How a potential on C3 polarizes the rest of 3-aminopyrrole

3-Aminopyrrole, C₄H₆N₂, is the planar ring NH–CH–C(NH₂)–CH–CH, numbered 1 to 5 in that order, with N6 on C3. The ring atoms lie on a circle in the yz plane, with z pointing from its centre to N1 and numbers increasing from +z towards +y, and outside bonds are radial (120° angles within substituents). It has N1–C2 = 1.38, C2–C3 = 1.40, C3–C4 = 1.43, C4–C5 = 1.39, C5–N1 = 1.36, C3–N6 = 1.38, N–H = 1.01 and C–H = 1.09 Å. Ĥ is the Coulomb Hamiltonian of 8 π electrons (36 more are frozen) in 6 orbitals: π₁² π₂² π₃² π₄² of Hartree–Fock (RHF) in cc-pVDZ, and the 2 virtual π combinations closest to the STO-3G space. Its rounded integrals define a finite-basis problem, not the continuum one. Energies are in Eh, with totals counted from E(RHF) = −263.849 Eh. The Fock levels are π₁ −0.560 (40% on N1), π₂ −0.457 (61% on N6), π₃ −0.307 (50% on C4), π₄ −0.254 (40% on C2), π₅ 0.303 (38% on C5) and π₆ 0.395 (44% on C3). Percentages are uncertified weights of orbitals on atoms and, below, of vectors in excitations i → a of the RHF determinant (only the largest are listed).

ψ is the lowest of 105 ¹A′ states (in Cs), with energy E₀. Let O_b be the number of π electrons on atom b, in Löwdin-orthogonalized projections of the valence STO-3G functions. Adding −εO_a to Ĥ, where a is C3, changes ⟨O_b⟩ by εR_b to first order. Bound R_b, first when b is C4. Bounds are rounded outwards. Widths are taken from the printed bounds; other table entries, intermediate steps and diagnostics use unrounded values.

As an exception, the self-response's ratio to the uncoupled one comes from the printed numbers. Its range is rounded outwards.

R_b = 2⟨f|K⁻¹|g⟩, where K = Ĥ − E₀, and f and g are the parts of O_aψ and O_bψ orthogonal to ψ. An untimed diagonalization, then verified, supplies ψ and the gap in K ⪰ Δ for each symmetry in which f has a part:
symmetry | states | lowest state | Δ | f consists of | ‖f‖ | ‖g‖ | ⟨f, g⟩
¹A′ | 104 | 28% π₄ → π₅ | 0.303 | 31% π₂ → π₆ and 27% π₄ → π₆ | 0.6268 | 0.6087 | −0.1288

For any x and y, with residuals r = f − Kx and s = g − Ky, J = ⟨f, y⟩ + ⟨x, s⟩ is off by ⟨r|K⁻¹|s⟩. As ‖2K⁻¹ − 1/Δ‖ ≤ 1/Δ, R_b lies in 2J + (⟨r, s⟩ ± ‖r‖‖s‖)/Δ (Barnsley–Robinson). With x = y = 0 this is (−0.1288 ± 0.6268×0.6087)/0.303 ≈ [−1.69, 0.84]. Taking x = f/ω, with f's mean excitation energy ω = 0.573, and y likewise, gives −0.4689 + (−0.009533 ± 0.1269×0.1257)/0.303 ≈ [−0.56, −0.44]. Later rows make J stationary in larger spaces: the span of O_cψ over all atoms c, or excitations of the determinant. Widths are relative to the uncertified R_b = −0.505.
x and y | dimension | ms | 2J | centre shift | ± | R_b | relative width | R_a
x = y = 0 | 0 | 1 | 0 | −0.425 | 1.259 | [−1.69, 0.84] | 501% | [0.00, 2.60]
x ∝ f, y ∝ g | 1 | 1 | −0.469 | −0.031 | 0.053 | [−0.56, −0.44] | 24% | [1.37, 1.48]
span of all O_cψ | 5 | 2 | −0.4732 | −0.0287 | 0.0413 | [−0.544, −0.460] | 17% | [1.394, 1.470]
singles | 8 | 1 | −0.487 | −0.03 | 0.303 | [−0.83, −0.21] | 123% | [1.28, 1.86]
up to doubles | 44 | 2 | −0.499 | −0.018 | 0.177 | [−0.70, −0.34] | 71% | [1.35, 1.70]
up to triples | 84 | 2 | −0.5052 | 0.0012 | 0.0062 | [−0.511, −0.497] | 2.8% | [1.428, 1.440]

The 5 vectors made from the correlated ψ give an interval 4.3 times narrower than the 44 excitations of the determinant.

For all atoms, beside the uncertified sum over uncoupled RHF orbitals:
b | bonds from C3 | ⟨f, g⟩ | uncoupled | x ∝ f, y ∝ g | span of all O_cψ | up to triples | first of all the trial spaces to fix the sign
C3 | 0 | 0.3928 | 1.308 | [1.37, 1.48] | [1.394, 1.470] | [1.428, 1.440] | x ∝ f, y ∝ g
C2 | 1 | −0.1989 | −0.774 | [−0.87, −0.73] | [−0.857, −0.758] | [−0.818, −0.802] | x ∝ f, y ∝ g
C4 | 1 | −0.1288 | −0.339 | [−0.56, −0.44] | [−0.544, −0.460] | [−0.511, −0.497] | x ∝ f, y ∝ g
N6 | 1 | −0.0586 | −0.071 | [−0.147, −0.094] | [−0.129, −0.099] | [−0.120, −0.108] | x ∝ f, y ∝ g
N1 | 2 | −0.0091 | −0.119 | [−0.11, 0.01] | [−0.098, −0.006] | [−0.061, −0.040] | span of all O_cψ
C5 | 2 | 0.0025 | −0.005 | [−0.03, 0.10] | [−0.003, 0.090] | [0.038, 0.052] | up to triples

Alternation of the sign with the number of bonds provably fails at N1. The uncoupled estimate has the wrong sign at C5. By the best bounds on R_a, the self-response is 1.09 to 1.11 times the uncoupled one.